Entropy of a four-state model with anisotropic exclusions on the square lattice

Each site of the infinite square lattice is in one of the states a, b, c, d. Neighbours along x may not form the pairs aa, bb, cc or dd, and neighbours along y may not form the pairs ac or dd, in either order. All allowed configurations have weight 1. Bound κ = lim Z^(1/N), where Z sums these weights on a rectangle of N sites with free boundaries. The entropy per site is ln κ.

Bounds are rounded outwards (lower ones down, upper ones up), and the gaps between them come from the printed numbers.

Let λₙ and μₙ be the growth factors of Z per row on an open strip and on a cylinder, with rows of n sites along y. Building Z column by column instead uses a matrix S that is symmetric, because the weights are mirror symmetric. Rayleigh's principle for S, with half of a strip as trial vector, gives κ^(n−m) ≥ λₙ/λₘ for odd m < n, and tr Sⁿ gives κⁿ ≤ μₙ for even n (Calkin–Wilf).

Each growth factor is the top eigenvalue of a transfer matrix T. Rows equivalent under spatial symmetry or exchanging a with c form one class. Entry (i, j) sums the weights of all rows of class j that can follow one of class i. Rows that are forbidden, or that nothing can follow, are left out.

Strip of 1, on a, b, d: T = [1 1 1; 2 0 1; 2 1 0], so λ₁ = 3.
Strip of 2, on aa, ab, ad, bb, bd: T = [1 2 2 1 2; 1 2 3 0 1; 1 3 2 1 1; 2 0 4 0 0; 2 2 2 0 1] has the characteristic factor x² − 5x − 18, so λ₂ = (5 + √97)/2 ≈ 7.4244. Closing it changes nothing, so μ₂ = λ₂.
Strip of 3, on aaa, aab, aad, aba, abb, abc, abd, ada, adb, adc, bab, bad, bbb, bbd, bdb, dad, dbd: T = [1 2 2 1 2 0 2 1 2 0 1 2 1 2 1 1 1; 1 1 2 1 2 1 3 1 2 1 0 1 0 1 0 1 1; 1 2 1 1 3 1 2 1 3 1 1 1 1 1 1 0 0; 1 2 2 0 0 0 0 1 2 0 2 4 0 0 1 2 0; 1 2 3 0 0 0 0 1 2 1 0 2 0 0 0 2 0; 0 2 2 0 0 0 0 0 2 1 2 4 0 0 1 2 0; 1 3 2 0 0 0 0 1 3 1 2 2 0 0 1 0 0; 1 2 2 1 2 0 2 0 0 0 2 4 1 2 0 2 1; 1 2 3 1 2 1 3 0 0 0 0 2 0 1 0 2 1; 0 2 2 0 2 1 2 0 0 0 2 4 1 2 0 2 1; 1 0 2 2 0 2 4 2 0 2 0 0 0 0 0 1 1; 1 1 1 2 2 2 2 2 2 2 0 1 0 1 0 0 0; 2 0 4 0 0 0 0 2 0 2 0 0 0 0 0 2 0; 2 2 2 0 0 0 0 2 2 2 0 2 0 0 0 0 0; 2 0 4 2 0 2 4 0 0 0 0 0 0 0 0 2 1; 1 2 0 2 4 2 0 2 4 2 1 0 1 0 1 0 0; 2 4 0 0 0 0 0 2 4 2 2 0 0 0 1 0 0] maps (35, 31, 33, 29, 25, 27, 27, 35, 31, 33, 28, 31, 22, 25, 28, 35, 29) to (647, 569, 610, 538, 458, 501, 501, 647, 569, 610, 521, 569, 408, 458, 521, 647, 538), so 458/25 ≤ λ₃ ≤ 521/28. Numerically, λ₃ ≈ 18.452.
Cylinder of 3, on aaa, aab, aad, abb, abd, bbb, bbd: T = [1 3 3 3 6 1 3; 1 2 3 2 6 0 1; 1 3 2 4 6 1 2; 1 2 4 0 4 0 0; 1 3 3 2 5 0 1; 2 0 6 0 0 0 0; 2 2 4 0 4 0 0] has the characteristic factor x³ − 11x² − 69x + 54, so μ₃ ≈ 15.283.
Cylinder of 4, on aaaa, aaab, aaad, aabb, aabd, abab, abad, abbb, abbd, abcb, abcd, abdb, adad, adbd, adcd, bbbb, bbbd, bdbd: T = [1 4 4 4 8 2 4 4 8 0 0 4 2 4 0 1 4 2; 1 3 4 2 6 1 3 2 6 1 2 3 2 4 1 0 1 1; 1 4 3 4 6 2 3 5 8 1 2 4 1 3 1 1 3 1; 1 2 4 2 6 0 2 0 4 0 2 0 2 4 2 0 0 0; 1 3 3 3 7 1 2 2 5 1 2 3 1 3 1 0 1 1; 1 2 4 0 4 2 4 0 0 2 4 4 3 2 2 0 0 1; 1 3 3 2 4 2 5 2 6 2 4 2 2 2 2 0 1 0; 1 2 5 0 4 0 2 0 0 0 2 0 3 2 3 0 0 0; 1 3 4 2 5 0 3 0 4 0 3 0 2 2 2 0 0 0; 0 2 2 0 4 2 4 0 0 2 4 4 2 2 3 0 0 1; 0 2 2 2 4 2 4 2 6 2 5 2 2 2 2 0 1 0; 1 3 4 0 6 2 2 0 0 2 2 4 1 3 1 0 0 1; 1 4 2 4 4 3 4 6 8 2 4 2 2 4 2 1 2 1; 1 4 3 4 6 1 2 2 4 1 2 3 2 4 2 0 1 1; 0 2 2 4 4 2 4 6 8 3 4 2 2 4 2 1 2 1; 2 0 8 0 0 0 0 0 0 0 0 0 4 0 4 0 0 0; 2 2 6 0 4 0 2 0 0 0 2 0 2 2 2 0 0 0; 2 4 4 0 8 2 0 0 0 2 0 4 2 4 2 0 0 1] maps (42, 34, 39, 26, 31, 29, 34, 22, 26, 26, 31, 26, 42, 34, 39, 18, 22, 29) to (1664, 1345, 1551, 1036, 1227, 1165, 1345, 870, 1036, 1042, 1227, 1042, 1664, 1345, 1551, 720, 870, 1165), so 870/22 ≤ μ₄ ≤ 1165/29. Numerically, μ₄ ≈ 39.707.

Each eigenvalue lies between a Rayleigh quotient and the largest ratio (Tv)ᵢ/vᵢ of a positive vector (Collatz–Wielandt), and what follows uses those enclosures unrounded, or the exact values. The table takes the best m, and gives the least gap so far in ln κ over the entropy, Δ ≈ 0.911 per site. The time at n = 5 includes finding μ₅.
n | m | κ ≥ | κ ≤ | gap/Δ | time
2 | 1 | 2.4748 | 2.7248 | 11% | <0.01 s
3 | 1 | 2.4800 | – | 10% | <0.01 s
4 | 3 | 2.4852 | 2.5103 | 1.1% | <0.01 s
5 | 3 | 2.4852 | – | 1.1% | 0.01 s
6 | 5 | 2.4852 | 2.4897 | 0.20% | 0.05 s
7 | 5 | 2.4852 | – | 0.20% | 0.05 s
8 | 7 | 2.48527 | 2.48622 | 0.042% | 2 s
9 | 7 | 2.48527 | – | 0.042% | 2 s

Parity matters here: μ₃^(1/3) = 2.4817 is below κ. Strips and cylinders with rows along x give 2.4850 ≤ κ ≤ 2.4901 up to n = 6.

Altogether 2.48527 ≤ κ ≤ 2.48622, so 0.91038 ≤ ln κ ≤ 0.91077. With activities exp(∓0.05) for state b, μ₈ gives κ ≤ 2.45123 and κ ≤ 2.52229. By convexity, with κ ≥ 2.48527, its share ρ of the sites obeys 0.275 ≤ ρ ≤ 0.296.